A strict-correlation bound on the ground state of two electrons hopping on 8 sites of a square lattice

A finite lattice model has two spin-polarized electrons, at most one per site. The sites are A (1,0), B (2,0), C (0,1), D (1,1), E (2,1), F (0,2), G (1,2), H (2,2):

    A B
  C D E
  F G H

The gate-screened pair energy 120(1/r − 1/√(r² + 36)) is rounded to w = 100, 65, 41, 35, 24 at squared distances r² = 1, 2, 4, 5, 8. A neutralizing background, −(1/4)Σ_j w_ij, gives the rounded site energies v = A −110, B −100, C −110, D −149, E −127, F −100, G −127, H −104. With n_i counting the particles on site i, the Hamiltonian is Ĥ = T + Σ v_i n_i + W, where W is the total repulsion and T hops with amplitude −t = −50 along the bonds AB, AD, BE, CD, CF, DE, DG, EH, FG, GH. E₀ is its lowest eigenvalue.

Bounds are rounded outwards (lower ones down, upper ones up). Gaps come from the printed numbers.

The pair energies are
    B  C   D   E   F   G   H
A 100 65 100  65  35  41  35
B     35  65 100  24  35  41
C        100  41 100  65  35
D            100  65 100  65
E                 35  65 100
F                    100  41
G                        100

Upper bounds. Without hopping, a best configuration (list of occupied sites) is AG, with repulsion 41 and site energy −237, so E₀ ≤ −196. A trial vector from diagonalizing 28 states gives E₀ ≤ −384.09, with ⟨n⟩ = A 0.19, B 0.32, C 0.19, D 0.26, E 0.32, F 0.32, G 0.32, H 0.07 (rounding makes them total 1.99). Gaps are relative to the 188.09 that hopping gains.

Lower bounds. For any potential u, Ĥ = (T + Σ (v_i + u_i) n_i) + (W − Σ u_i n_i). The first part describes free fermions, and is at least the sum of its lowest filled levels, which are rounded down here. The second is classical, and is at least its minimum over the 28 configurations.
1. Take u = 0. The filled levels sum to −260.31 − 181.22 = −441.53. The classical minimum is 24, at BF. So E₀ ≥ −417.53 (gap 18%).
2. Take u = −v, which leaves bare hopping. The filled levels sum to −133.82 − 70.72 = −204.54. The classical minimum is 41 − 237 = −196, at AG (tied with CE). So E₀ ≥ −400.54 (gap 8.7%).
3. Take the mean field of the trial occupations, Σ_{j≠i} w_ij ⟨n_j⟩, rounded and shifted: u = (22, 0, 22, 52, 21, 0, 21, 24). The filled levels sum to −231.45 − 169.78 = −401.23. The classical minimum is 35 − 46 = −11, at AH (tied with CH and DH). So E₀ ≥ −412.23 (gap 15%).
4. Maximize over u, which is Kohn–Sham theory with the strictly correlated functional, and round: u = (6, 0, 6, 41, 11, 0, 11, 0). The filled levels sum to −242.53 − 176.18 = −418.71. The classical minimum is 41 − 17 = 24, at AG (tied with BD, BF, BG, CE, DF, DH and EF). So E₀ ≥ −394.71 (gap 5.6%).

Before u is rounded, mixtures of the free ground states and of the classical minima share one density, A 0.19, B 0.29, C 0.19, D 0.27, E 0.34, F 0.29, G 0.34, H 0.09 (uncertified). The determinant of the filled levels is itself a trial state, with energy at most −382.6. The gap of 10.62 has two sources: the trial vector lies 1.28 above step 4's sum of levels and 9.34 above its classical minimum. Eight of the vector's likeliest configurations are
configuration | repulsion W | Σu | W − Σu above its minimum | probability
BG | 35 | 11 | 0 | 0.103
EF | 35 | 11 | 0 | 0.103
EG | 65 | 22 | 19 | 0.096
AG | 41 | 17 | 0 | 0.072
CE | 41 | 17 | 0 | 0.072
BF | 24 | 0 | 0 | 0.070
BD | 65 | 41 | 0 | 0.066
DF | 65 | 41 | 0 | 0.066

Changing the hopping, with u optimized anew and each gap relative to that hopping's gain:
t | E₀ ≥, with u = 0 | E₀ ≥, best u | E₀ ≤ | gap
2 | −252.8 | −201.07 | −197.89 | 168%
5 | −256.3 | −212.53 | −206.26 | 61%
20 | −300.3 | −272.83 | −263.09 | 15%
50 | −417.6 | −394.71 | −384.09 | 5.6%
200 | −1028.5 | −1007.75 | −996.56 | 1.4%